The anatomy of a DQG certificate for acrylic acid (C₃H₄O₂), (10e, 10o)

The model geometry is planar Cs, with these bond lengths in Å: C1–C2 1.33; C2–C3 1.48; C3–O1 1.34; C3–O2 1.20; C1–H1 1.08; C1–H2 1.08; C2–H3 1.08; O1–H4 0.97. Angles: C3–C2–C1 121°, O1–C3–C2 112°, O2–C3–C2 126°, H3–C2–C1 123°, H1–C1–C2 120°, H2–C1–C2 122°, H4–O1–C3 110°. Dihedrals: O1–C3–C2–C1 180°, C3–C2–C1–H1 0°, H4–O1–C3–C2 180°. H is the Coulomb Hamiltonian of 10 electrons in the 10 natural orbitals of a ¹A′ CASSCF/cc-pVDZ solution, with 14 inner orbitals (13 a′, 1 a″) kept full. This finite model is defined by its integrals in double precision, and its lower bounds say nothing about the continuum.

Orbitals (Cs labels; main atomic weights):
1 (a′): σ(C2–C3, C3–O2); C2 2p 27%, C3 2s 26%, C3 2p 17%
2 (a′): σ(C3–O2, O1–H4); O1 2p 43%, O2 2p 20%, H4 1s 19%
3 (a′): σ(C–C, C–O, O–H); O2 2p 31%, C3 2p 24%, O1 2p 18%
4 (a″): π(C3–O2); O2 2p 62%, C3 2p 30%
5 (a″): π(C1–C2); C2 2p 47%, C1 2p 45%
6 (a″): π*(C1–C2); C1 2p 50%, C2 2p 34%
7 (a″): π*(C2–C3, C3–O2); C3 2p 50%, O2 2p 22%
8 (a′): σ*(C2–C3, C3–O2); C3 2s 40%, O2 2p 18%, C3 2p 13%
9 (a′): σ*(O1–H4); H4 1s 61%, O1 2p 21%
10 (a′): σ*(C2–C3, C3–O2); C3 2p 42%, C2 2p 21%, C2 2s 13%

The determinant Φ with occupations |2222200000⟩ lies at −265.6764 hartree. E is H's lowest singlet eigenvalue, in millihartree (mEh) from there, and −E will be called the correlation energy. Which spin and symmetry blocks of the D, Q and G conditions carry the lower bound, and which squares hold its slack?

Energy bounds are rounded outwards (lower ones down, upper ones up). The gaps and percentages that follow come from the printed numbers, except the channels' shares in Φ and Ψ, which are rounded to add up to 100%.

⟨H⟩ is linear in the one- and two-electron density matrices (the moments), so its minimum under conditions that every state obeys is a lower bound, here certified in interval arithmetic. The minimizing moments are called the optimum. With annihilators a, occupations n = a†a and their total N, ⟨B†B⟩ ≥ 0 for any linear combination B of monomials aa (D), a†a† (Q) or a†a (G). The moments are spin-invariant, and obey the sum rules ⟨X(N − 10)⟩ = ⟨XS_z⟩ = 0 for X = 1 or a†a. So the 10 electrons form 15 singlet and 30 triplet pairs, as do the 10 holes. The singlet operators are P(p,q) = (a_p↑a_q↓ + a_q↑a_p↓)/√2, P(p,p) = a_p↑a_p↓ and C(p,q) = (a†_p↑a_q↑ + a†_p↓a_q↓)/√2, and the triplets are represented by R(p,q) = a_p↑a_q↑ and M(p,q) = a†_p↑a_q↓. Each condition thus splits into a singlet and a triplet channel, which are matrices with a row for each operator.

Full CI (9,772 ¹A′ functions) gives a state Ψ with the leading weights |2222200000⟩ 0.906, |2222020000⟩ 0.034, |2220202000⟩ 0.0085, |2220211000⟩ 0.0048, |2022200020⟩ 0.0037, |2221111000⟩ 0.0037 and occupations 1.984, 1.981, 1.978, 1.951, 1.911, 0.092, 0.046, 0.022, 0.020, 0.015. Ψ proves E ≤ −138.19 and is numerically exact, so a lower bound's gap to that is its own slack. DQG gives E ≥ −150.36 in 2.7 s, a gap of 12.17 mEh, or 8.8% of the correlation energy.

The multipliers found write H − L = Σ w B†B, with L the bound and w ≥ 0 in mEh, up to the sum rules and the spin average. So in Φ the squares add up to −L = 150.36 mEh. These are the largest, with the leading terms of each normalized B (all such details are uncertified).
block | terms of B that annihilate Φ | its other terms | w | ⟨B†B⟩ in Φ | product
G singlet A′ | 0.41 C(3,8) + 0.28 C(4,7) − 0.28 C(2,8) + … | −0.20 C(4,4) + 0.10 C(2,2) + 0.09 C(5,5) + 0.09 C(7,4) − 0.05 C(6,4) + … | 1921 | 0.018 | 34.6
G singlet A′ | 0.48 C(3,10) + 0.45 C(1,8) − 0.36 C(1,10) + … | −0.26 C(5,5) + 0.08 C(2,2) + 0.08 C(3,3) + 0.08 C(7,4) + 0.06 C(4,4) + … | 1346 | 0.016 | 21.5
G singlet A′ | 0.60 C(5,6) + 0.32 C(6,6) − 0.24 C(10,10) + … | 0.34 C(5,5) − 0.23 C(1,1) + 0.13 C(6,5) − 0.10 C(3,3) + … | 601 | 0.022 | 13.2
G singlet A′ | 0.76 C(2,9) + 0.51 C(3,9) + 0.22 C(1,9) + … | 0.07 C(9,2) + 0.05 C(9,3) − 0.04 C(5,5) + 0.02 C(4,4) + 0.02 C(9,1) + … | 1205 | 0.0095 | 11.4
That is 54% of the sum.

In Ψ they add up to the gap, and the bound would be exact if every B annihilated Ψ. These are the largest there.
block | terms of B that annihilate Φ | its other terms | w | ⟨B†B⟩ in Ψ | product
G singlet A′ | 0.48 C(3,10) + 0.45 C(1,8) − 0.36 C(1,10) + … | −0.26 C(5,5) + 0.08 C(2,2) + 0.08 C(3,3) + 0.08 C(7,4) + 0.06 C(4,4) + … | 1346 | 0.00060 | 0.808
G singlet A″ | 0.52 C(8,7) + 0.50 C(1,4) − 0.31 C(3,5) + … | 0.02 C(8,4) + 0.02 C(7,1) − 0.01 C(6,1) + 0.01 C(6,3) + … | 266 | 0.0028 | 0.745
G singlet A′ | 0.41 C(3,8) + 0.28 C(4,7) − 0.28 C(2,8) + … | −0.20 C(4,4) + 0.10 C(2,2) + 0.09 C(5,5) + 0.09 C(7,4) − 0.05 C(6,4) + … | 1921 | 0.00038 | 0.730
G singlet A″ | 0.59 C(4,8) + 0.45 C(3,7) − 0.37 C(2,7) + … | 0.03 C(7,1) − 0.02 C(6,1) + 0.02 C(6,3) + 0.01 C(8,4) − 0.01 C(7,3) + … | 533 | 0.0013 | 0.693
That is 24% of the sum.

Each channel's share of those two sums, over all its squares before rounding, and the bound without it:
channel | rows | in Φ | in Ψ | E ≥ without it | factor on the gap
D singlet | 55 | 6% | 5% | −153.78 | ×1.28
D triplet | 45 | < 1% | 7% | −151.29 | ×1.08
Q singlet | 55 | 8% | 7% | −153.74 | ×1.28
Q triplet | 45 | < 1% | 2% | −150.67 | ×1.03
G singlet | 100 | 67% | 62% | −666 | ×43.4
G triplet | 100 | 19% | 17% | −163.4 | ×2.07

Without the G singlet, the optimum violates G, for example on orbitals 4 [π(C3–O2)], 5 [π(C1–C2)], 6 [π*(C1–C2)] and 7 [π*(C2–C3, C3–O2)]. Take B₁ = a†₅↑a₄↑ and B₂ = a†₆↑a₇↑.
rounded mean of | Ψ | optimum
B₁†B₁ = n₄↑(1−n₅↑) = n₄↑ − n₄↑n₅↑ | 0.043 | 0.279
B₂†B₂ = (1−n₆↑)n₇↑ = n₇↑ − n₆↑n₇↑ | 0.022 | 0.037
B₁†B₂ = a†₄↑a₅↑a†₆↑a₇↑ = a†₄↑a†₆↑a₇↑a₅↑ | −0.005 | −0.145
In the last column the cross term's size exceeds the Cauchy–Schwarz limit √(0.279×0.037) = 0.102. For B = B₁ + 2B₂, ⟨B†B⟩ = 0.279 + 4×0.037 − 4×0.145 = −0.153, against 0.111 in Ψ.

Without the G triplet, the optimum violates G, for example on orbitals 6 [π*(C1–C2)] and 9 [σ*(O1–H4)]. Take B₁ = a†₆↑a₆↓ and B₂ = a†₉↑a₉↓.
rounded mean of | Ψ | optimum
B₁†B₁ = (1−n₆↑)n₆↓ = n₆↓ − n₆↑n₆↓ | 0.0078 | 0.0053
B₂†B₂ = (1−n₉↑)n₉↓ = n₉↓ − n₉↑n₉↓ | 0.0005 | 0.0004
B₁†B₂ = a†₆↓a₆↑a†₉↑a₉↓ = a†₆↓a†₉↑a₉↓a₆↑ | 0.0000 | −0.0068
In the last column the cross term's size exceeds the Cauchy–Schwarz limit √(0.0053×0.0004) = 0.0015. For B = B₁ + B₂, ⟨B†B⟩ = 0.0053 + 0.0004 − 2×0.0068 = −0.0079, against 0.0083 in Ψ.

Without the D singlet, the optimum violates D, for example on orbitals 5 [π(C1–C2)], 6 [π*(C1–C2)] and 10 [σ*(C2–C3, C3–O2)]. Take B₁ = a₅↓a₅↑, B₂ = a₆↓a₆↑ and B₃ = a₁₀↓a₁₀↑.
rounded mean of | Ψ | optimum
B₁†B₁ = n₅↑n₅↓ | 0.951 | 0.949
B₂†B₂ = n₆↑n₆↓ | 0.038 | 0.043
B₃†B₃ = n₁₀↑n₁₀↓ | 0.004 | 0.002
B₁†B₂ = a†₅↑a†₅↓a₆↓a₆↑ | −0.183 | −0.197
B₁†B₃ = a†₅↑a†₅↓a₁₀↓a₁₀↑ | −0.003 | −0.007
B₂†B₃ = a†₆↑a†₆↓a₁₀↓a₁₀↑ | 0.001 | −0.010
For B = B₁ + 4B₂ + 4B₃, the last column gives ⟨B†B⟩ = 0.949 + 16×0.043 + 16×0.002 − 8×0.197 − 8×0.007 − 32×0.010 = −0.283, against 0.167 in Ψ.

Without the Q singlet, the optimum violates Q, for example on orbitals 1 [σ(C2–C3, C3–O2)], 5 [π(C1–C2)] and 6 [π*(C1–C2)]. Take B₁ = a†₆↑a†₆↓, B₂ = a†₅↑a†₅↓ and B₃ = a†₁↑a†₁↓.
rounded mean of | Ψ | optimum
B₁†B₁ = (1−n₆↑)(1−n₆↓) = 1 − n₆↑ − n₆↓ + n₆↑n₆↓ | 0.946 | 0.942
B₂†B₂ = (1−n₅↑)(1−n₅↓) = 1 − n₅↑ − n₅↓ + n₅↑n₅↓ | 0.040 | 0.046
B₃†B₃ = (1−n₁↑)(1−n₁↓) = 1 − n₁↑ − n₁↓ + n₁↑n₁↓ | 0.004 | 0.006
B₁†B₂ = a₆↓a₆↑a†₅↑a†₅↓ = a†₅↑a†₅↓a₆↓a₆↑ | −0.183 | −0.194
B₁†B₃ = a₆↓a₆↑a†₁↑a†₁↓ = a†₁↑a†₁↓a₆↓a₆↑ | −0.010 | −0.050
B₂†B₃ = a₅↓a₅↑a†₁↑a†₁↓ = a†₁↑a†₁↓a₅↓a₅↑ | 0.002 | −0.004
For B = B₁ + 3B₂ + 3B₃, the last column gives ⟨B†B⟩ = 0.942 + 9×0.046 + 9×0.006 − 6×0.194 − 6×0.050 − 18×0.004 = −0.126, against 0.220 in Ψ.

Without the D triplet, the optimum violates D, for example on orbitals 1 [σ(C2–C3, C3–O2)], 2 [σ(C3–O2, O1–H4)], 3 [σ(C–C, C–O, O–H)] and 8, 10 [σ*(C2–C3, C3–O2)]. Take B₁ = a₈↑a₂↑, B₂ = a₈↑a₃↑ and B₃ = a₁₀↑a₁↑.
rounded mean of | Ψ | optimum
B₁†B₁ = n₂↑n₈↑ | 0.0087 | 0.0073
B₂†B₂ = n₃↑n₈↑ | 0.0065 | 0.0046
B₃†B₃ = n₁↑n₁₀↑ | 0.0045 | 0.0036
B₁†B₂ = n₈↑a†₂↑a₃↑ | 0.0028 | 0.0021
B₁†B₃ = a†₂↑a†₈↑a₁₀↑a₁↑ | 0.0012 | 0.0009
B₂†B₃ = a†₃↑a†₈↑a₁₀↑a₁↑ | −0.0034 | −0.0043
For B = B₁ − 2B₂ − 2B₃, the last column gives ⟨B†B⟩ = 0.0073 + 4×0.0046 + 4×0.0036 − 4×0.0021 − 4×0.0009 − 8×0.0043 = −0.0063, against 0.0095 in Ψ.

Dropping a single symmetry block of G gives these lower bounds, and factors on the gap.
symmetry | rows | singlet | triplet
A′ | 52 | −663 (×43.1) | −163.1 (×2.05)
A″ | 48 | −159.7 (×1.77) | −150.53 (×1.01)